Ising ring of four spins with a mode that stretches one bond and shortens another

With Pauli matrices X, Y, Z, and no cut-off on the quanta, whose energy is the unit,
H = h + a†a + gV(a + a†), g = 1,
h = X₁ + X₂ + X₃ + X₄ − 0.25(Z₁Z₂ + Z₁Z₄ + Z₂Z₃ + Z₃Z₄),
V = −Z₁Z₄ + Z₃Z₄.
Enclose the lowest energy E.

Bounds, which may include a small safety margin, are rounded outwards (lower ones down, upper ones up). Gaps come from the printed numbers.

h has the lowest level −4.064. With |A|² = A†A, dropping |a + gV|² leaves h − V² ≥ −6.840, where
V² = 2 − 2Z₁Z₃.
The bound ignores the commutators
C = [h, V] = 2i(Y₁Z₄ + Z₁Y₄ − Y₃Z₄ − Z₃Y₄),
D = [V, C] = −4(X₁ + X₃) − 8X₄ + 8Z₁Z₃X₄,
C†C = 16 − 8(Y₁Y₃ + Z₁Z₃ − X₁X₄ − X₃X₄).

Eigenstates have ⟨[H, Va]⟩ = ⟨(C − V)a − gV²⟩ = 0. Adding cg times this and its adjoint turns the square into |a + g(1 − c)V − gcC|², and leaves h − g²[(1 + c²)V² − c(1 − c)D + c²C†C]. Its lowest level, a lower bound on E for any c, is at least −6.307 at c = 0.03, −6.001 at 0.05, −5.864 at 0.1, −6.851 at 0.15 and −8.001 at 0.2 (near the best of eleven values tried, 10 ms in all). For c = 0.1 the operator is
h − 1.01V² + 0.09D − 0.01C†C = −2.18 + 0.64(X₁ + X₃) + X₂ + 0.28X₄ − 0.25(Z₁Z₂ + Z₁Z₄ + Z₂Z₃ + Z₃Z₄) + 0.08(Y₁Y₃ − X₁X₄ − X₃X₄) + 2.1Z₁Z₃ + 0.72Z₁Z₃X₄.

The adiabatic bound works with the coordinate q = (a + a†)/2 instead. The zero-point energy of an oscillator of frequency κ gives a†a ≥ (1 − κ²)q² − (1 − κ)/2, and what is left can be minimized at each q. The lowest level of h + 2qV is concave in q, so it lies above its chords, and its slope is at most 4 in size. At q = 0, ±0.4, …, ±2.4 it is at least −4.064, −4.366, −5.233, −6.472, −7.884, −9.374, −10.904. With κ = 0.05 the worst piece is −1.924 − 3.725q + 0.9975q² − 0.475, at q ≈ 1.867, so E ≥ −5.877. A finer and wider grid gives −5.872 at κ = 0.05, and a coherent state at q = 1.9 gives E ≤ −5.386.

Ritz gives −4.448 with 1 quantum, −4.676 with 2, −5.071 with 4, −5.402 with 8 and −5.4355063 with 16. From below, E ≥ x if every 16×16 pivot Fₙ = h + n − x − (n + 1)g²VFₙ₊₁⁻¹V is positive, where a completed square shows Fₙ ≥ n/2 for large n. With that and Ritz at 33 quanta, E is in [−5.4355100, −5.4355099] (80 ms). Relative to the shift from h's level (≈ 1.37) the gaps are 103% (square), 31% (commutator) and 32% (adiabatic).

uncertified means | h | V² | D | C†C
lowest level at c = 0 | −3.44 | 3.40 | 19.28 | 27.37
at c = 0.1 | −0.78 | 3.84 | −12.30 | 9.84
Ritz state, with ⟨a†a⟩ ≈ 3.3 | −2.01 | 3.72 | 5.98 | 27.91

As g varies, with the lower bounds on the left:
g | square | commutator (c) | adiabatic (κ) | E | coherent state
0.25 | −4.188 | −4.108 (0.15) | −4.099 (0.93) | [−4.089, −4.088] | −4.063
0.5 | −4.605 | −4.252 (0.15) | −4.215 (0.7) | [−4.175, −4.174] | −4.063
0.75 | −5.444 | −4.546 (0.15) | −4.541 (0.2) | [−4.411, −4.410] | −4.100
1 | −6.840 | −5.864 (0.1) | −5.872 (0.05) | [−5.436, −5.435] | −5.386
1.5 | −11.427 | −10.293 (0.03) | −10.650 (0.05) | [−10.158, −10.157] | −10.151
2 | −18.247 | −17.392 (0.02) | −17.583 (0) | [−17.084, −17.083] | −17.082